Raising a lower bound with T1 and T2 operators, a few at a time: one C–C σ bond and one C–O π bond of malonaldehyde enol with its O1–C2–C3–C4 dihedral at 90°

Malonaldehyde enol (C₃H₄O₂, SMILES O=C/C=C\O, with its heavy atoms numbered from the left), turned about its C2–C3 bond so that the dihedral O1–C2–C3–C4 is 90° (from 180°). Bond lengths in Å: O1–C2 1.21; C2–C3 1.45. We keep 4 electrons in 4 localized RHF/6-31G orbitals, and freeze the other 34. Filled in the mean field: 1 = σ(C2–C3), 2 = π(O1–C2). Empty: 3 = π*(O1–C2), 4 = σ*(C2–C3).

Let a_p and b_p remove an up and a down electron from orbital p, and E_pq = a_p†a_q + b_p†b_q. Then H = Σ h_pq E_pq + ½ Σ (pq|rs) (E_pq E_rs − δ_qr E_ps) is defined by these rounded integrals, with h_pq = h_qp and (pq|rs) = (qp|rs) = (rs|pq). Any others are set to zero. That can drop small repulsion integrals, apart from their mean field, which we add to h. With that and the rounding, this H is only a model of the active space. Energies are in millihartree.
h11 = −2284, h22 = −1809, h33 = −1552, h44 = −1188, h12 = −2, h14 = −141, h23 = 94, h24 = 3, h34 = 3
(11|11) = 725, (11|22) = 361, (11|33) = 447, (11|44) = 657, (22|22) = 562, (22|33) = 530, (22|44) = 369, (33|33) = 566, (33|44) = 450, (44|44) = 647
(12|12) = 13, (13|13) = 28, (14|14) = 152, (23|23) = 167, (24|24) = 10, (34|34) = 25
(11|14) = 8, (11|23) = −101, (11|34) = 5, (22|14) = 71, (22|23) = 89, (22|24) = −3, (33|13) = 2, (33|14) = 99, (33|23) = 2, (33|24) = −3, (33|34) = 2, (44|23) = −91, (44|34) = 4
(12|13) = −18, (12|24) = 10, (12|34) = −17, (13|24) = −15, (13|34) = 25, (14|23) = −33, (23|24) = −2, (23|34) = −3, (24|34) = −14

E₀ is the lowest energy of this finite-basis H for N↑ = 2 up and N↓ = 2 down electrons. Write u_p = a_p†a_p and d_p = b_p†b_p for the occupations. ⟨H⟩ is linear in the moments, the expectation values of normal-ordered products, which make up the reduced density matrices (RDMs). As H is real, we can take the state to be real, so that a product and its adjoint have the same moment. We also average every state over exchanging up and down, so that ⟨d1⟩ = ⟨u1⟩ and so on. Minimizing ⟨H⟩ over all values of the moments that meet a chosen set of necessary conditions is a semidefinite program, and gives a lower bound (the variational 2-RDM method, or bootstrap).

The N-representability conditions that we impose are:
- Sum rules: ⟨(N↑ − 2)X⟩ = ⟨(N↓ − 2)X⟩ = 0, where X is 1, a_p†a_q or b_p†b_q.
- The square O†O has ⟨O†O⟩ ≥ 0 for every real combination O of the operators in a chosen basis, so that their moment matrix ⟨A†B⟩ is positive semidefinite. It has a block for each way of changing N↑ and N↓, up to exchanging them: a†a (with b†b and 1), a†b, aa, ba, a†a†, a†b†, a and a†. Complete blocks give the P (pair), Q (hole pair) and G (particle–hole) conditions.

For a cubic operator O, the three-body terms cancel in the anticommutator {O†, O} = O†O + OO†, which we take as its square. So ⟨{O†, O}⟩ ≥ 0 is one more condition on the same moments (Erdahl). Cubic operators in the basis get blocks of their own, with entries ⟨{A†, B}⟩. The blocks are a†aa (with b†ba) and b†aa, which if complete give the T2 condition, and aaa and baa, which give T1.

This H is small enough to diagonalize, so we do that first. To make a trial state, we take the main kets of the exact lowest state, and optimize and round their amplitudes. This trial state, which we don't normalize, gives an upper bound. In its kets, pq creates the singlet pair a_p†b_q† + a_q†b_p†, and pp creates a_p†b_p†.
ψ = 500|11 22⟩ − 99|11 33⟩ − 35|22 44⟩ − 14|11 23⟩ − 8|12 34⟩ − 7|22 33⟩ + 7|33 44⟩ + 2|11 34⟩ + 2|14 23⟩ + 2|14 33⟩ + |23 44⟩
Its energy is U ≈ −5527.029, and its correlation energy, counted from its first ket, is 46. The orbitals hold 1.99, 1.92, 0.08 and 0.01 electrons. By the gap we mean U minus the lower bound, and by a gain or loss a rise or fall of the lower bound. We also use E₀ to judge our progress and decide when to stop.

We start with every linear and quadratic operator in the basis. The bound is then −5528.608.

At each step we look for single operators or small groups that would rule out the current minimizer, and shortlist them, mainly by cheap estimates that use ψ. We try each candidate by solving again, and keep the one that raises the bound most per operator. Those that we show or work through are picked afterwards: the winner, and a sample that favours large gains and violations. Choices are made before rounding, and ties or very near ties are broken arbitrarily. Gains, losses and computed bounds follow from the rounded gaps, so a very small gain or loss shows as zero. Moments, matrix entries, weights and other diagnostics are each rounded from unrounded values, so they can disagree in the last digits, or show as zero when small. Numbers are computed in floating point unless they are called proved. Proved bounds are rounded outwards, and the windows between them come from the printed numbers, as do percentages. By the minimizer we mean the optimal moments, taken near their analytic centre if they aren't unique.

The dual solution is a certificate: it writes ⟨H⟩ as the bound plus nonnegative terms, such as weighted squares. A term's slack is its value in ψ, so the slacks add up to the gap and show where the bound, or ψ, falls short. In a tight certificate, an operator's square can therefore have a large weight only if the operator nearly annihilates ψ. A certificate's split into squares isn't unique, so squares that we quote in different places can come from different splits.

Step 1. The gap is 1.579. We try 22 candidates, and show 8.
Slack in each block or other part of the certificate, leaving out any that rounds to zero: a†a 1.06, a†b 0.10, aa 0.05, ba 0.12, a†a† 0.05, a†b† 0.20.
Terms with most slack, taking at most one from each block: the square of a1†a2 + b1†b2 + 0.86 a3†a4 + 0.86 b3†b4 + … with weight 55 has 0.68.
(a) The minimizer has ⟨u4⟩ = 0.0063 (0.0055 in ψ) and ⟨u3⟩ = 0.0400 (0.0392 in ψ). For A = b4a3a1, B = b3a4a1 and C = b4a4a2,
⟨{A†, A}⟩ = 1 − ⟨u1⟩ − ⟨u3⟩ − ⟨u4⟩ + ⟨u1u3⟩ + ⟨u1d4⟩ + ⟨u3d4⟩ = 0.0001
⟨{A†, B}⟩ = ⟨a3†b4†b3a4⟩ = 0.0001, ⟨{B†, B}⟩ = 1 − ⟨u1⟩ − ⟨u3⟩ − ⟨u4⟩ + ⟨u1u4⟩ + ⟨u1d3⟩ + ⟨u3d4⟩ = 0
⟨{A†, C}⟩ = ⟨a1†a3†a4a2⟩ = 0.0062, ⟨{B†, C}⟩ = ⟨a1†b3†b4a2⟩ = 0.0060, ⟨{C†, C}⟩ = 1 − ⟨u2⟩ − 2⟨u4⟩ + ⟨u2u4⟩ + ⟨u2d4⟩ + ⟨u4d4⟩ = 0.042
So O = A + B − 0.3C has ⟨{O†, O}⟩ = −0.0032, against 0.00089 in ψ.
Adding b4a3a1, b3a4a1 and b4a4a2 gains 0.460, though none of them helps alone.
(b) The minimizer has ⟨u3u4⟩ = 0.0020 (0.0002 in ψ) and ⟨u4d4⟩ = 0.0062 (0.0049 in ψ). For A = b4†b3a4, B = a1†a4a2 and C = b1†b2a4,
⟨{A†, A}⟩ = ⟨u4⟩ − ⟨u3u4⟩ + ⟨u3d4⟩ − ⟨u4d4⟩ = 0.0001
⟨{A†, B}⟩ = −⟨a1†b3†b4a2⟩ = −0.0060, ⟨{B†, B}⟩ = ⟨u1⟩ − ⟨u1u2⟩ − ⟨u1u4⟩ + ⟨u2u4⟩ = 0.04
⟨{A†, C}⟩ = ⟨a1†a3†a4a2⟩ = 0.0062, ⟨{B†, C}⟩ = −⟨a1†b2†b1a2⟩ = 0.000, ⟨{C†, C}⟩ = ⟨u1⟩ − ⟨u1u2⟩ − ⟨u1d4⟩ + ⟨u2d4⟩ = 0.04
So O = A + 0.1B − 0.1C has ⟨{O†, O}⟩ = −0.0015, against 0.00034 in ψ.
Adding a1†a4a2, b1†b2a4 and b4†b3a4 gains 0.399, though none of them helps alone.
Gains from other candidates: b1†a4a1 and b2†a3a1 → 0.405; b1†a4a1, b2†a3a1 and b3†a2a1 → 0.483; b3†a3a2 and b4†a3a1 → 0.384; b3a4a1 and b4a4a2 → 0.384; b1a3a2 and b2a4a2 → 0.405; b1a3a2, b2a4a2 and b3a4a3 → 0.483.
We keep b1†a4a1 and b2†a3a1.

In tables, O combines the new operators, and perhaps some already in the basis, so that its square has a negative average at the minimizer.

Step 2. The gap is 1.174. We try 23 candidates, and show 11.
Terms with most slack: the square of a3†a4 + b3†b4 + 0.94 a1†a2 + 0.94 b1†b2 + … with weight 29 has 0.41; the square of b4a1 − b1a4 − 0.08 b3a2 + 0.08 b2a3 + … with weight 231 has 0.10.
The minimizer has ⟨a1†a3†a4a2⟩ = 0.0066 (0.0051 in ψ; coefficient 64 in ⟨H⟩). For A = b1†a3a1, B = b2†a4a1 and C = b1†a4a2,
⟨{A†, A}⟩ = ⟨u1⟩ + ⟨u1u3⟩ − ⟨u1d1⟩ − ⟨u1d3⟩ = 0.0006
⟨{A†, B}⟩ = −⟨a1†b4†b3a2⟩ = −0.0001, ⟨{B†, B}⟩ = ⟨u2⟩ + ⟨u1u4⟩ − ⟨u1d2⟩ − ⟨u2d4⟩ = 0.0001
⟨{A†, C}⟩ = ⟨a1†a3†a4a2⟩ = 0.0066, ⟨{B†, C}⟩ = −⟨a1†b1†b2a2⟩ = −0.0042, ⟨{C†, C}⟩ = ⟨u1⟩ − ⟨u1d2⟩ − ⟨u1d4⟩ + ⟨u2u4⟩ = 0.043
So O = A − 0.9B − 0.2C has ⟨{O†, O}⟩ = −0.0016, against 0.00014 in ψ.
Adding b1†a3a1, b1†a4a2 and b2†a4a1 gains 0.271, and separately they gain 0.000, 0.000 and 0.000.
Other candidates:
add | O | ⟨{O†, O}⟩ | in ψ | gain
a1†a3a2, b2†b1a3, b4†b3a3 | a1†a3a2 + 0.1 b2†b1a3 + 0.1 b4†b3a3 | −0.00051 | 0.00020 | 0.410
b1†a3a2 | b1†a3a2 + 0.1 b2†a3a1 | −0.00053 | 0.000094 | 0.466
b1†a3a2, b2†a4a2, b3†a4a2 | b1†a3a2 − 0.9 b2†a4a2 + 0.2 b2†a3a1 + 0.1 b3†a4a2 | −0.0018 | 0.00013 | 0.663
b3†a2a1 | b1†a4a1 + 0.33 b2†a3a1 − 0.05 b3†a2a1 | −0.00018 | 0.000043 | 0.078
b3†a4a3 | b1†a4a1 − 0.3 b3†a4a3 + 0.1 b2†a3a1 | −0.000073 | 0.00015 | 0.011
b4†a4a3 | b4†a4a3 | −0.000075 | 0.000046 | 0.008
b4a2a1 | b4a2a1 | −0.000075 | 0.000046 | 0.007
b1a4a1 | b1a4a1 | −0.00011 | 0.00020 | 0.018
b1a4a1, b1a3a2, b2a4a2 | b1a4a1 + 0.5 b1a3a2 − 0.2 b2a4a2 | −0.00090 | 0.00035 | 0.466
b1a4a1, b2a4a2 | b1a4a1 − 0.1 b2a4a2 | −0.00053 | 0.000094 | 0.465
We keep b1†a3a2, which takes two electrons from π(O1–C2) and π*(O1–C2) and puts one into σ(C2–C3). Since b1†a3a2 puts an electron into the nearly full σ(C2–C3), and its adjoint puts an electron into the nearly full π(O1–C2), both nearly annihilate ψ, and its square averages to only 0.0002 there. The new certificate has b1†a3a2 in the square of b1†a3a2 + 0.09 b2†a3a1 + 0.04 b1†a4a1, with weight 1100.

Step 3. The gap is 0.708. We try 27 candidates, and show 10.
Slack by part: a†a 0.29, a†b 0.07, aa 0.01, ba 0.07, a†a† 0.01, a†b† 0.09, b†aa 0.17.
The off-diagonal moments that lower the minimizer's energy most, relative to ψ, are ⟨a1†b2†b3a4⟩ = 0.024 (0.019 in ψ; coefficient −132 in ⟨H⟩), ⟨a1†b1†b3a3⟩ = −0.020 (−0.013 in ψ; coefficient 56 in ⟨H⟩) and ⟨d2a2†a3⟩ = −0.0279 (−0.0269 in ψ; coefficient 356 in ⟨H⟩).
The minimizer has ⟨a1†b1†b2a2⟩ = 0.0033 (0.0026 in ψ; coefficient 26 in ⟨H⟩). For A = b1†a3a2, B = b2†a4a1 and C = b2†a3a1,
⟨{A†, A}⟩ = ⟨u1⟩ − ⟨u1d2⟩ − ⟨u1d3⟩ + ⟨u2u3⟩ = 0.00027
⟨{A†, B}⟩ = 0, ⟨{B†, B}⟩ = ⟨u2⟩ + ⟨u1u4⟩ − ⟨u1d2⟩ − ⟨u2d4⟩ = 0.00009
⟨{A†, C}⟩ = −⟨a1†b1†b2a2⟩ = −0.00331, ⟨{B†, C}⟩ = ⟨u1a3†a4⟩ − ⟨d2a3†a4⟩ = −0.00115, ⟨{C†, C}⟩ = ⟨u2⟩ + ⟨u1u3⟩ − ⟨u1d2⟩ − ⟨u2d3⟩ = 0.041
So O = A + 0.7B + 0.1C has ⟨{O†, O}⟩ = −0.00010, against 0.000088 in ψ.
Adding b2†a4a1 gains 0.024.
Other candidates:
add | O | ⟨{O†, O}⟩ | in ψ | gain
b3†b1a4 | b3†b1a4 | −0.000078 | 0.00023 | 0.002
b2†a2a1 | b1†a4a1 − 0.9 b2†a2a1 + 0.25 b2†a3a1 | −0.00038 | 0.000086 | 0.017
b2†a4a2 | b1†a4a1 − b2†a4a2 + 0.3 b2†a3a1 | −0.0010 | 0.0015 | 0.139
b2†a4a2, b2†a4a3, b3†a2a1 | b2†a4a2 − 0.4 b2†a3a1 + 0.05 b3†a2a1 − 0.03 b2†a4a3 | −0.0012 | 0.00015 | 0.385
b2†a4a2, b3†a2a1, b3†a4a2 | b2†a4a2 − 0.4 b2†a3a1 − 0.1 b3†a4a2 + 0.05 b3†a2a1 | −0.0011 | 0.00021 | 0.390
b2†a4a2, b3†a4a2 | b2†a4a2 − 0.2 b2†a3a1 − 0.14 b3†a4a2 | −0.00075 | 0.00044 | 0.197
b3†a2a1 | b1†a3a2 − 0.23 b2†a3a1 + 0.07 b3†a2a1 | −0.00035 | 0.00034 | 0.152
b3†a4a3 | b1†a4a1 − 0.4 b3†a4a3 + 0.1 b2†a3a1 | −0.00017 | 0.00020 | 0.025
b1a3a1, b1a4a2 | b1a4a2 − 0.1 b1a3a1 | −0.00059 | 0.00019 | 0.129
We keep b3†a2a1, which takes two electrons from σ(C2–C3) and π(O1–C2) and puts one into π*(O1–C2). The new certificate has b3†a2a1 in the square of b1†a4a1 − 0.59 b1†a3a2 + 0.2 b2†a3a1 − 0.03 b3†a2a1, with weight 714, and its cross terms with b3†a2a1 supply 27 of the coefficient 56 of ⟨a1†b1†b3a3⟩ in ⟨H⟩.

Step 4. The gap is 0.556. We try 25 candidates, and show 10.
Terms with most slack: the square of a2†a3 + b2†b3 + 0.94 u2 − 1.84 + … with weight 138 has 0.13; the square of a2†b3† + a3†b2† − 0.42 a1†b1† + 0.25 a2†b2† + … with weight 55 has 0.05.
(a) The minimizer has ⟨u2u4⟩ = 0.0043 (0.0051 in ψ) and ⟨a1†a3†a4a2⟩ = 0.0063 (0.0051 in ψ; coefficient 64 in ⟨H⟩). For A = b1†a3a2, B = b2†a4a2 and C = b2†a3a1,
⟨{A†, A}⟩ = ⟨u1⟩ − ⟨u1d2⟩ − ⟨u1d3⟩ + ⟨u2u3⟩ = 0.00032
⟨{A†, B}⟩ = −⟨a1†b4†b3a2⟩ = −0.00006, ⟨{B†, B}⟩ = ⟨u2⟩ + ⟨u2u4⟩ − ⟨u2d2⟩ − ⟨u2d4⟩ = 0.0010
⟨{A†, C}⟩ = −⟨a1†b1†b2a2⟩ = −0.0036, ⟨{B†, C}⟩ = ⟨a1†a3†a4a2⟩ = 0.0063, ⟨{C†, C}⟩ = ⟨u2⟩ + ⟨u1u3⟩ − ⟨u1d2⟩ − ⟨u2d3⟩ = 0.041
So O = A − 0.9B + 0.2C has ⟨{O†, O}⟩ = −0.00083, against 0.00070 in ψ.
Adding b2†a4a2 gains 0.159.
(b) The minimizer has ⟨u2u4⟩ = 0.0043 (0.0051 in ψ) and ⟨a1†a3†a4a2⟩ = 0.0063 (0.0051 in ψ; coefficient 64 in ⟨H⟩). For A = b1a4a2, B = b2a3a2 and C = b1a3a1,
⟨{A†, A}⟩ = 1 − ⟨u1⟩ − ⟨u2⟩ − ⟨u4⟩ + ⟨u1d2⟩ + ⟨u1d4⟩ + ⟨u2u4⟩ = 0.0003
⟨{A†, B}⟩ = ⟨a1†b4†b3a2⟩ = 0.0001, ⟨{B†, B}⟩ = 1 − 2⟨u2⟩ − ⟨u3⟩ + ⟨u2u3⟩ + ⟨u2d2⟩ + ⟨u2d3⟩ = 0
⟨{A†, C}⟩ = ⟨a1†a3†a4a2⟩ = 0.0063, ⟨{B†, C}⟩ = ⟨a1†b1†b2a2⟩ = 0.0036, ⟨{C†, C}⟩ = 1 − 2⟨u1⟩ − ⟨u3⟩ + ⟨u1u3⟩ + ⟨u1d1⟩ + ⟨u1d3⟩ = 0.042
So O = A + 0.7B − 0.2C has ⟨{O†, O}⟩ = −0.0014, against 0.00018 in ψ.
Adding b1a3a1, b2a3a2 and b1a4a2 gains 0.145, though none of them helps alone.
Gains from other candidates: b1†a2a1 → 0.007; b1†a4a2 → 0.024; b2†a2a1 → 0.021; b2†a3a2 → 0.006; b2†a4a2 and b2†a4a3 → 0.233; b2†a4a2 and b3†a4a2 → 0.238; b3†a4a1 → 0.005; b4†a3a2 → 0.040.
We keep b2†a4a2, which takes two electrons from π(O1–C2) and σ*(C2–C3) and puts one into π(O1–C2).

Step 5. The gap is 0.397. We try 27 candidates, and show 10.
Slack by part: a†a 0.190, a†b 0.036, ba 0.043, a†b† 0.063, b†aa 0.065.
(a) The minimizer has ⟨u3⟩ = 0.0399 (0.0392 in ψ). For A = b1a4a3 and B = b3a3a2,
⟨{A†, A}⟩ = 1 − ⟨u1⟩ − ⟨u3⟩ − ⟨u4⟩ + ⟨u1d3⟩ + ⟨u1d4⟩ + ⟨u3u4⟩ = −0.00002
⟨{A†, B}⟩ = −⟨a1†b4†b2a3⟩ = −0.00023, ⟨{B†, B}⟩ = 1 − ⟨u2⟩ − 2⟨u3⟩ + ⟨u2u3⟩ + ⟨u2d3⟩ + ⟨u3d3⟩ = 0.00011
So O = A + 0.8B has ⟨{O†, O}⟩ = −0.00032, against 0.000080 in ψ.
Adding b3a3a2 and b1a4a3 gains 0.019, and separately they gain 0.000 and 0.000.
(b) The minimizer has ⟨d2a2†a3⟩ = −0.0291 (−0.0269 in ψ; coefficient 356 in ⟨H⟩) and ⟨a1†a3†a4a2⟩ = 0.0059 (0.0051 in ψ; coefficient 64 in ⟨H⟩). For A = b2†a4a2, B = b2†a3a1, C = b3†a4a2 and D = b3†a2a1,
⟨{A†, A}⟩ = ⟨u2⟩ + ⟨u2u4⟩ − ⟨u2d2⟩ − ⟨u2d4⟩ = 0.00154
⟨{A†, B}⟩ = ⟨a1†a3†a4a2⟩ = 0.00587, ⟨{B†, B}⟩ = ⟨u2⟩ + ⟨u1u3⟩ − ⟨u1d2⟩ − ⟨u2d3⟩ = 0.0422
⟨{A†, C}⟩ = ⟨a2†a3⟩ − ⟨d2a2†a3⟩ − ⟨d4a2†a3⟩ = 0.0063, ⟨{B†, C}⟩ = 0, ⟨{C†, C}⟩ = ⟨u3⟩ + ⟨u2u4⟩ − ⟨u2d3⟩ − ⟨u3d4⟩ = 0.042
⟨{A†, D}⟩ = ⟨a1†b2†b3a4⟩ = 0.0223, ⟨{B†, D}⟩ = −⟨a2†b2†b3a3⟩ = 0.191, ⟨{C†, D}⟩ = −⟨u2a1†a4⟩ + ⟨d3a1†a4⟩ = 0, ⟨{D†, D}⟩ = ⟨u3⟩ + ⟨u1u2⟩ − ⟨u1d3⟩ − ⟨u2d3⟩ = 0.95
So O = A − 0.3B − 0.15C + 0.04D has ⟨{O†, O}⟩ = −0.00041, against 0.000057 in ψ.
Adding b3†a4a2 gains 0.079.
Gains from other candidates: b3†b1a4 and b4†b2a4 → 0.001; b1†a3a1 → 0.003; b2†a4a1 → 0.029; b2†a4a3 → 0.074; b3†a3a1 → 0.030; b3†a3a2 → 0.004; b3†a4a3 → 0.066; b4†a3a2 → 0.044.
We keep b3†a4a2, which takes two electrons from π(O1–C2) and σ*(C2–C3) and puts one into π*(O1–C2).

Step 6. The gap is 0.318. We try 26 candidates, and show 6.
Terms with most slack: the square of a2†a3 + b2†b3 + 0.97 u2 − 1.92 + … with weight 117 has 0.11; the square of b1†a3a2 + 0.04 b2†a3a1 − 0.04 b2†a4a2 + … with weight 1153 has 0.041.
add | O | ⟨{O†, O}⟩ | in ψ | gain
b1†a4a2 | b1†a3a2 − 0.04 b1†a4a2 + 0.02 b3†a2a1 | −0.000042 | 0.000058 | 0.029
b2†a4a1 | b1†a3a2 + 0.6 b2†a4a1 + 0.02 b3†a2a1 | −0.000081 | 0.000031 | 0.033
b3†a3a1 | b1†a3a2 + b3†a3a1 − 0.7 b1†a4a1 − 0.1 b3†a4a2 + 0.03 b3†a2a1 | −0.00032 | 0.00027 | 0.027
b3†a4a3 | b1†a3a2 − b3†a4a3 − 0.9 b2†a4a2 + 0.2 b2†a3a1 | −0.00036 | 0.00015 | 0.016
b4†a3a2 | b1†a3a2 − 0.6 b4†a3a2 + 0.1 b2†a3a1 | −0.000058 | 0.00016 | 0.034
b1a3a1, b2a3a2, b3a3a2 | b2a3a2 + 0.5 b3a3a2 − 0.1 b1a3a1 | −0.00026 | 0.00019 | 0.047
We keep b4†a3a2, which takes two electrons from π(O1–C2) and π*(O1–C2) and puts one into σ*(C2–C3). Since b4†a3a2 takes an electron from the nearly empty π*(O1–C2), and its adjoint takes an electron from the nearly empty σ*(C2–C3), both nearly annihilate ψ, and its square averages to only 0.0002 there. The new certificate has b4†a3a2 in the square of b1†a3a2 − 0.26 b4†a3a2 + 0.14 b1†a4a1 + 0.05 b2†a3a1 + …, with weight 1090, and its cross terms with b4†a3a2 supply 31 of the coefficient 40 of ⟨a1†b4†b2a2⟩ in ⟨H⟩.

Step 7. The gap is 0.284. We try 24 candidates, and show 7.
add | O | ⟨{O†, O}⟩ | in ψ | gain
b1†a2a1 | b1†a2a1 + 0.8 b1†a3a2 + 0.01 b3†a2a1 | −0.00017 | 0.000033 | 0.005
b1†a4a2 | b1†a3a2 − 0.04 b1†a4a2 + 0.017 b3†a2a1 | −0.000044 | 0.000032 | 0.029
b1†a4a3, b3†a4a1, b4†a4a3 | b3†a4a1 − 0.8 b4†a4a3 − 0.02 b1†a4a3 | −0.00030 | 0.000059 | 0.020
b2†a4a1 | b1†a3a2 + 0.5 b2†a4a1 + 0.02 b3†a2a1 | −0.000065 | 0.000024 | 0.031
b2†a4a3 | b4†a3a2 + 0.24 b3†a4a2 − 0.044 b2†a4a3 | −0.00010 | 0.000017 | 0.034
b3†a4a3 | b1†a3a2 − 0.8 b2†a4a2 − 0.8 b3†a4a3 + 0.16 b2†a3a1 | −0.00019 | 0.000041 | 0.009
b1a3a1, b2a3a2, b3a3a2 | b2a3a2 + 0.5 b3a3a2 − 0.1 b1a3a1 | −0.00018 | 0.00019 | 0.031
We keep b2†a4a3, which takes two electrons from π*(O1–C2) and σ*(C2–C3) and puts one into π(O1–C2).

Step 8. The gap is 0.250. We try 23 candidates, and show 9.
(a) The minimizer has ⟨u1d3⟩ = 0.0389 (0.0385 in ψ). For A = b1†a3a2, B = b1†a4a2 and C = b3†a2a1,
⟨{A†, A}⟩ = ⟨u1⟩ − ⟨u1d2⟩ − ⟨u1d3⟩ + ⟨u2u3⟩ = 0.000239
⟨{A†, B}⟩ = −⟨d1a3†a4⟩ + ⟨u2a3†a4⟩ = 0.00147, ⟨{B†, B}⟩ = ⟨u1⟩ − ⟨u1d2⟩ − ⟨u1d4⟩ + ⟨u2u4⟩ = 0.043
⟨{A†, C}⟩ = ⟨a1†b1†b3a3⟩ = −0.0150, ⟨{B†, C}⟩ = ⟨a1†b1†b4a3⟩ = 0.000, ⟨{C†, C}⟩ = ⟨u3⟩ + ⟨u1u2⟩ − ⟨u1d3⟩ − ⟨u2d3⟩ = 0.95
So O = A − 0.03B + 0.016C has ⟨{O†, O}⟩ = −0.000047, against 0.000012 in ψ.
Adding b1†a4a2 gains 0.027.
(b) The minimizer has ⟨u2a1†a3⟩ = 0.0010 (0.0000 in ψ; coefficient 0 in ⟨H⟩). For A = b1†a2a1 and B = b1†a3a2,
⟨{A†, A}⟩ = ⟨u1⟩ + ⟨u1u2⟩ − ⟨u1d1⟩ − ⟨u1d2⟩ = −0.000015
⟨{A†, B}⟩ = ⟨d1a1†a3⟩ − ⟨u2a1†a3⟩ = −0.00010, ⟨{B†, B}⟩ = ⟨u1⟩ − ⟨u1d2⟩ − ⟨u1d3⟩ + ⟨u2u3⟩ = 0.00024
So O = A + 0.4B has ⟨{O†, O}⟩ = −0.000057, against 0.000066 in ψ.
Adding b1†a2a1 gains 0.002.
(c) The minimizer has ⟨a2†a3⟩ = −0.0224 (−0.0215 in ψ; coefficient 376 in ⟨H⟩). For A = b4a2a1, B = b4a3a1 and C = b4a4a2,
⟨{A†, A}⟩ = 1 − ⟨u1⟩ − ⟨u2⟩ − ⟨u4⟩ + ⟨u1u2⟩ + ⟨u1d4⟩ + ⟨u2d4⟩ = −0.00003
⟨{A†, B}⟩ = −⟨a2†a3⟩ + ⟨u1a2†a3⟩ + ⟨d4a2†a3⟩ = 0.00008, ⟨{B†, B}⟩ = 1 − ⟨u1⟩ − ⟨u3⟩ − ⟨u4⟩ + ⟨u1u3⟩ + ⟨u1d4⟩ + ⟨u3d4⟩ = 0.0008
⟨{A†, C}⟩ = ⟨a1†a4⟩ − ⟨u2a1†a4⟩ − ⟨d4a1†a4⟩ = −0.0013, ⟨{B†, C}⟩ = ⟨a1†a3†a4a2⟩ = 0.0055, ⟨{C†, C}⟩ = 1 − ⟨u2⟩ − 2⟨u4⟩ + ⟨u2u4⟩ + ⟨u2d4⟩ + ⟨u4d4⟩ = 0.043
So O = A − 0.6B + 0.1C has ⟨{O†, O}⟩ = −0.00033, against 0.000046 in ψ.
Adding b4a2a1, b4a3a1 and b4a4a2 gains 0.024, and separately they gain 0.002, 0.000 and 0.000.
Gains from other candidates: b1†a3a1 → 0.002; b2†a2a1 → 0.021; b2†a4a1 → 0.026; b3†a4a1 → 0.004; b4†a3a1, b4†a4a2 and b4†a4a3 → 0.040; b4a2a1 and b1a4a2 → 0.014.
We keep b1†a4a2, which takes two electrons from π(O1–C2) and σ*(C2–C3) and puts one into σ(C2–C3).

Step 9. The gap is 0.223. We try 23 candidates, and show 8.
Terms with most slack: the square of a2†a3 + b2†b3 + 0.68 u2 − 1.25 + … with weight 123 has 0.08; the square of a1†b1 + 0.9 a2†b2 − 0.42 a1†b4 + 0.24 a2†b3 + … with weight 223 has 0.025.
(a) The minimizer has ⟨u1d3⟩ = 0.03881 (0.03847 in ψ). For A = b1†a3a2, B = b3†a3a1, C = b3†a4a2 and D = b3†a2a1,
⟨{A†, A}⟩ = ⟨u1⟩ − ⟨u1d2⟩ − ⟨u1d3⟩ + ⟨u2u3⟩ = 0.000250
⟨{A†, B}⟩ = −⟨a1†b1†b3a2⟩ = 0.000278, ⟨{B†, B}⟩ = ⟨u3⟩ + ⟨u1u3⟩ − ⟨u1d3⟩ − ⟨u3d3⟩ = 0.00173
⟨{A†, C}⟩ = −⟨a1†b4†b3a3⟩ = −0.00004, ⟨{B†, C}⟩ = ⟨a1†a3†a4a2⟩ = 0.00549, ⟨{C†, C}⟩ = ⟨u3⟩ + ⟨u2u4⟩ − ⟨u2d3⟩ − ⟨u3d4⟩ = 0.042
⟨{A†, D}⟩ = ⟨a1†b1†b3a3⟩ = −0.01499, ⟨{B†, D}⟩ = ⟨u1a2†a3⟩ − ⟨d3a2†a3⟩ = −0.0275, ⟨{C†, D}⟩ = −⟨u2a1†a4⟩ + ⟨d3a1†a4⟩ = 0.000, ⟨{D†, D}⟩ = ⟨u3⟩ + ⟨u1u2⟩ − ⟨u1d3⟩ − ⟨u2d3⟩ = 0.954
So O = A + 0.5B − 0.06C + 0.03D has ⟨{O†, O}⟩ = −0.000079, against 0.000059 in ψ.
Adding b3†a3a1 gains 0.020.
(b) For A = b4a2a1,
⟨{A†, A}⟩ = 1 − ⟨u1⟩ − ⟨u2⟩ − ⟨u4⟩ + ⟨u1u2⟩ + ⟨u1d4⟩ + ⟨u2d4⟩ = −0.000039
So O = A has ⟨{O†, O}⟩ = −0.000039, against 0.000046 in ψ.
Adding b4a2a1 gains 0.003.
(c) The minimizer has ⟨a2†a3⟩ = −0.0224 (−0.0215 in ψ; coefficient 376 in ⟨H⟩). For A = b4a2a1, B = b4a3a1 and C = b4a4a2,
⟨{A†, A}⟩ = 1 − ⟨u1⟩ − ⟨u2⟩ − ⟨u4⟩ + ⟨u1u2⟩ + ⟨u1d4⟩ + ⟨u2d4⟩ = −0.00004
⟨{A†, B}⟩ = −⟨a2†a3⟩ + ⟨u1a2†a3⟩ + ⟨d4a2†a3⟩ = 0.00009, ⟨{B†, B}⟩ = 1 − ⟨u1⟩ − ⟨u3⟩ − ⟨u4⟩ + ⟨u1u3⟩ + ⟨u1d4⟩ + ⟨u3d4⟩ = 0.0008
⟨{A†, C}⟩ = ⟨a1†a4⟩ − ⟨u2a1†a4⟩ − ⟨d4a1†a4⟩ = −0.0013, ⟨{B†, C}⟩ = ⟨a1†a3†a4a2⟩ = 0.0055, ⟨{C†, C}⟩ = 1 − ⟨u2⟩ − 2⟨u4⟩ + ⟨u2u4⟩ + ⟨u2d4⟩ + ⟨u4d4⟩ = 0.043
So O = A − 0.6B + 0.1C has ⟨{O†, O}⟩ = −0.00035, against 0.000046 in ψ.
Adding b4a2a1, b4a3a1 and b4a4a2 gains 0.027, and separately they gain 0.003, 0.000 and 0.000.
Gains from other candidates: b2†a2a1 → 0.024; b2†a3a2 and b3†a3a2 → 0.008; b3†a4a1 → 0.001; b3†a4a3 → 0.010; b1a4a3 → 0.001.
We keep b2†a2a1, which takes two electrons from σ(C2–C3) and π(O1–C2) and puts one into π(O1–C2). The new certificate has b2†a2a1 in the square of b2†a2a1 − 0.68 b1†a3a2 − 0.61 b4†a3a2 − 0.3 b2†a3a1 + …, with weight 92, and its cross terms with b2†a2a1 supply 54 of the coefficient 356 of ⟨d2a2†a3⟩ in ⟨H⟩.

Step 10. The gap is 0.199. We try 23 candidates, and show 7.
Slack by part: a†a 0.107, a†b 0.027, ba 0.033, a†b† 0.013, b†aa 0.019.
add | O | ⟨{O†, O}⟩ | in ψ | gain
b1†a2a1 | b1†a2a1 + 0.03 b1†a4a2 | −0.000066 | 0.000032 | 0.008
b2†a4a1 | b2†a4a1 + 0.9 b2†a4a2 − 0.28 b2†a3a1 + 0.07 b1†a4a2 + 0.04 b3†a2a1 − 0.02 b2†a4a3 | −0.00016 | 0.000052 | 0.002
b2†a3a2, b3†a3a2 | b2†a3a2 + 0.9 b4†a3a2 − 0.5 b3†a3a2 + 0.2 b3†a4a2 + 0.1 b1†a4a2 − 0.04 b2†a4a3 | −0.00027 | 0.00018 | 0.005
b3†a3a1 | b1†a4a1 − 0.9 b4†a3a2 − 0.8 b3†a3a1 + 0.5 b2†a4a2 − 0.02 b3†a2a1 | −0.00016 | 0.000052 | 0.012
b3†a4a3 | b3†a4a3 − 0.9 b1†a4a1 − 0.5 b2†a4a2 + 0.04 b2†a4a3 | −0.00015 | 0.000010 | 0.010
b4a2a1, b4a3a1, b4a4a2 | b4a2a1 − 0.7 b4a3a1 + 0.1 b4a4a2 | −0.00030 | 0.000060 | 0.019
b4a3a1, b1a4a3 | b1a4a3 + 0.2 b4a3a1 | −0.000070 | 0.000010 | 0.008
We keep b3†a3a1, which takes two electrons from σ(C2–C3) and π*(O1–C2) and puts one into π*(O1–C2). To see why b3†a3a1 and b3†a2a1 go together, note that b3†a3a1|11 23⟩ = b3†a2a1|11 22⟩. These kets have amplitudes −14 and 500 in ψ, so they cancel in b3†a3a1 + 0.028 b3†a2a1. Its square averages to 0.00078 in ψ, against 0.0015 for b3†a3a1 alone. The new certificate has b3†a3a1 in the square of b2†a2a1 + 0.99 b1†a4a1 − 0.81 b4†a3a2 − 0.72 b3†a3a1 − 0.04 b3†a2a1 + …, with weight 83, and its cross terms with b3†a3a1 supply 120 of the coefficient 334 of ⟨a2†b3†b2a3⟩ in ⟨H⟩.

Step 11. The gap is 0.187. We try 24 candidates, and show 6.
add | O | ⟨{O†, O}⟩ | in ψ | gain
b2†a4a1 | b1†a4a1 − 0.9 b2†a4a1 + 0.24 b2†a3a1 − 0.06 b1†a4a2 − 0.035 b3†a2a1 | −0.000084 | 0.000014 | 0.001
b3†a3a2, b4†a3a1, b4†a4a3 | b4†a4a3 − 0.7 b3†a3a2 − 0.1 b4†a3a1 | −0.00037 | 0.000060 | 0.041
b3†a4a3 | b3†a4a3 − 0.9 b1†a4a1 − 0.5 b2†a4a2 + 0.04 b2†a4a3 | −0.00015 | 0.000010 | 0.015
b4†a4a1 | b1†a4a1 + 0.9 b4†a4a1 − 0.7 b4†a3a2 + 0.25 b2†a3a1 + 0.07 b3†a4a2 − 0.03 b3†a2a1 | −0.000081 | 0.000027 | 0.021
b4†a4a3 | b4†a4a3 + 0.03 b3†a4a2 − 0.02 b1†a4a2 − 0.007 b2†a4a3 | −0.000038 | 0.000027 | 0.008
b4a2a1, b3a4a1, b4a4a2 | b4a2a1 − 0.7 b3a4a1 + 0.1 b4a4a2 | −0.00037 | 0.000060 | 0.029
We keep b4†a4a1, which takes two electrons from σ(C2–C3) and σ*(C2–C3) and puts one into σ*(C2–C3).

Step 12. The gap is 0.166. We try 22 candidates, and show 6.
Terms with most slack: the square of a1†a4 + b1†b4 − 0.44 a2†a3 + 0.63 + … with weight 254 has 0.040; the square of a2†b3 − 0.92 a1†b4 − 0.57 a3†b3 + 0.56 a1†b1 + … with weight 104 has 0.031; the square of b1†a3a2 − 0.4 b4†a4a1 − 0.32 b1†a4a1 + 0.31 b4†a3a2 + … with weight 650 has 0.013.
add | O | ⟨{O†, O}⟩ | in ψ | gain
b1†a2a1 | b1†a2a1 + 0.8 b1†a3a2 + 0.4 b2†a2a1 | −0.00012 | 0.000037 | 0.004
b2†a3a2 | b4†a3a2 + 0.8 b2†a3a2 + 0.2 b3†a4a2 + 0.08 b1†a4a2 − 0.04 b2†a4a3 | −0.00012 | 0.000064 | 0.003
b2†a3a2, b3†a3a2, b4†a2a1 | b2†a3a2 − 0.4 b3†a3a2 + 0.1 b1†a4a2 − 0.01 b4†a2a1 | −0.00015 | 0.000064 | 0.050
b3†a4a3 | b1†a4a1 − b3†a4a3 + 0.57 b2†a4a2 − 0.04 b2†a4a3 | −0.00012 | 0.000022 | 0.018
b4†a4a3 | b4†a4a3 + 0.7 b4†a4a1 + 0.2 b3†a4a2 − 0.03 b2†a4a3 | −0.00015 | 0.000040 | 0.008
b1a3a1, b2a3a2, b3a3a2 | b2a3a2 + 0.7 b3a3a2 − 0.06 b1a3a1 | −0.00012 | 0.00016 | 0.012
We keep b3†a4a3, which takes two electrons from π*(O1–C2) and σ*(C2–C3) and puts one into π*(O1–C2).

Step 13. The gap is 0.148. We try 22 candidates, and show 7.
Slack by part: a†a 0.058, a†b 0.025, ba 0.020, a†b† 0.022, b†aa 0.023.
(a) The minimizer has ⟨d2a2†a3⟩ = −0.0281 (−0.0269 in ψ; coefficient 356 in ⟨H⟩). For A = b4†a4a3, B = b3†a3a2, C = b2†a3a2 and D = b4†a3a1,
⟨{A†, A}⟩ = ⟨u4⟩ + ⟨u3u4⟩ − ⟨u3d4⟩ − ⟨u4d4⟩ = −0.00004
⟨{A†, B}⟩ = ⟨a2†b4†b3a4⟩ = 0.00004, ⟨{B†, B}⟩ = ⟨u3⟩ + ⟨u2u3⟩ − ⟨u2d3⟩ − ⟨u3d3⟩ = 0.00058
⟨{A†, C}⟩ = ⟨a2†b4†b2a4⟩ = −0.00012, ⟨{B†, C}⟩ = ⟨a2†a3⟩ − ⟨d2a2†a3⟩ − ⟨d3a2†a3⟩ = 0.00020, ⟨{C†, C}⟩ = ⟨u2⟩ + ⟨u2u3⟩ − ⟨u2d2⟩ − ⟨u2d3⟩ = 0.0005
⟨{A†, D}⟩ = −⟨u3a1†a4⟩ + ⟨d4a1†a4⟩ = 0.00118, ⟨{B†, D}⟩ = −⟨a1†b3†b4a2⟩ = −0.0042, ⟨{C†, D}⟩ = −⟨a1†b2†b4a2⟩ = −0.0005, ⟨{D†, D}⟩ = ⟨u4⟩ + ⟨u1u3⟩ − ⟨u1d4⟩ − ⟨u3d4⟩ = 0.043
So O = A − 0.6B + 0.3C − 0.1D has ⟨{O†, O}⟩ = −0.00026, against 0.000062 in ψ.
Adding b2†a3a2, b3†a3a2, b4†a3a1 and b4†a4a3 gains 0.046.
(b) For A = b4†a4a3, B = b4†a4a1 and C = b3†a4a2,
⟨{A†, A}⟩ = ⟨u4⟩ + ⟨u3u4⟩ − ⟨u3d4⟩ − ⟨u4d4⟩ = −0.00004
⟨{A†, B}⟩ = ⟨u4a1†a3⟩ − ⟨d4a1†a3⟩ = −0.00008, ⟨{B†, B}⟩ = ⟨u4⟩ + ⟨u1u4⟩ − ⟨u1d4⟩ − ⟨u4d4⟩ = 0.00054
⟨{A†, C}⟩ = −⟨a2†b4†b3a3⟩ = −0.0002, ⟨{B†, C}⟩ = −⟨a1†b3†b4a2⟩ = −0.0042, ⟨{C†, C}⟩ = ⟨u3⟩ + ⟨u2u4⟩ − ⟨u2d3⟩ − ⟨u3d4⟩ = 0.043
So O = A + 0.5B + 0.05C has ⟨{O†, O}⟩ = −0.00011, against 0.000057 in ψ.
Adding b4†a4a3 gains 0.006.
Gains from other candidates: b1†a2a1 → 0.003; b2†a3a2 → 0.003; b4†a3a1 → 0.006; b4a2a1, b3a4a1 and b4a4a2 → 0.016; b1a3a1, b4a3a1, b2a3a2 and b3a3a2 → 0.025.
We keep b2†a3a2, b3†a3a2, b4†a3a1 and b4†a4a3.

With 17 operators added, the bound is −5527.131 and the gap is 0.102. We stop here, because little is left to gain in this way.

Gains from completing one block: a†aa → 0.074; b†aa → 0.049; aaa → 0.000; baa → 0.049.
Completing every cubic block would leave a gap of 0.028.

To see which of the first 12 choices still matter, we take each out of the final basis in turn:
operators | gain when added | loss if removed now
b1†a4a1, b2†a3a1 | 0.405 | 0.050
b1†a3a2 | 0.466 | 0.080
b3†a2a1 | 0.152 | 0.010
b2†a4a2 | 0.159 | 0.015
b3†a4a2 | 0.079 | 0.019
b4†a3a2 | 0.034 | 0.070
b2†a4a3 | 0.034 | 0.036
b1†a4a2 | 0.027 | 0.013
b2†a2a1 | 0.024 | 0.014
b3†a3a1 | 0.012 | 0.010
b4†a4a1 | 0.021 | 0.012
b3†a4a3 | 0.018 | 0.014

The sum-of-squares certificate for the conditions that we chose, rounded to rational numbers and verified in exact arithmetic, proves E₀ ≥ −5527.132. These are some of its main squares:
weight | operator | slack
610 | a2†b2† + 0.23 a1†b1† + 0.19 a3†b3† + 0.13 a2†b3† + … | 0.006
138 | a1†b4 − 0.94 a2†b3 + 0.68 a4†b4 + 0.66 a3†b3 + … | 0.015
776 | b1†a3a2 + 0.28 b1†a4a1 − 0.25 b4†a4a1 + 0.17 b2†a3a1 + … | 0.007
685 | b4†a3a2 + 0.33 b1†a4a1 − 0.33 b4†a4a1 − 0.24 b2†a2a1 + … | 0.006
381 | b2†a4a2 − 0.36 b3†a3a1 + 0.3 b2†a2a1 − 0.28 b2†a3a1 + … | 0.003
287 | b1†a4a1 + 0.75 b4†a4a1 − 0.32 b3†a4a3 + 0.25 b3†a4a2 + … | 0.001
Note that a2†b2†|11 33⟩ = a3†b3†|11 22⟩. These kets have amplitudes −99 and 500 in ψ, so they cancel in a2†b2† + 0.2 a3†b3†. Its square averages to 0.00006 in ψ, against 0.038 for a2†b2† alone.

With the trial state, we have proved −5527.132 ≤ E₀ ≤ −5527.029, a window of 0.103, or 0.22% of ψ's correlation energy. Our earlier diagonalization gave E₀ ≈ −5527.057, so the lower bound is off by 0.075 and the upper by 0.028.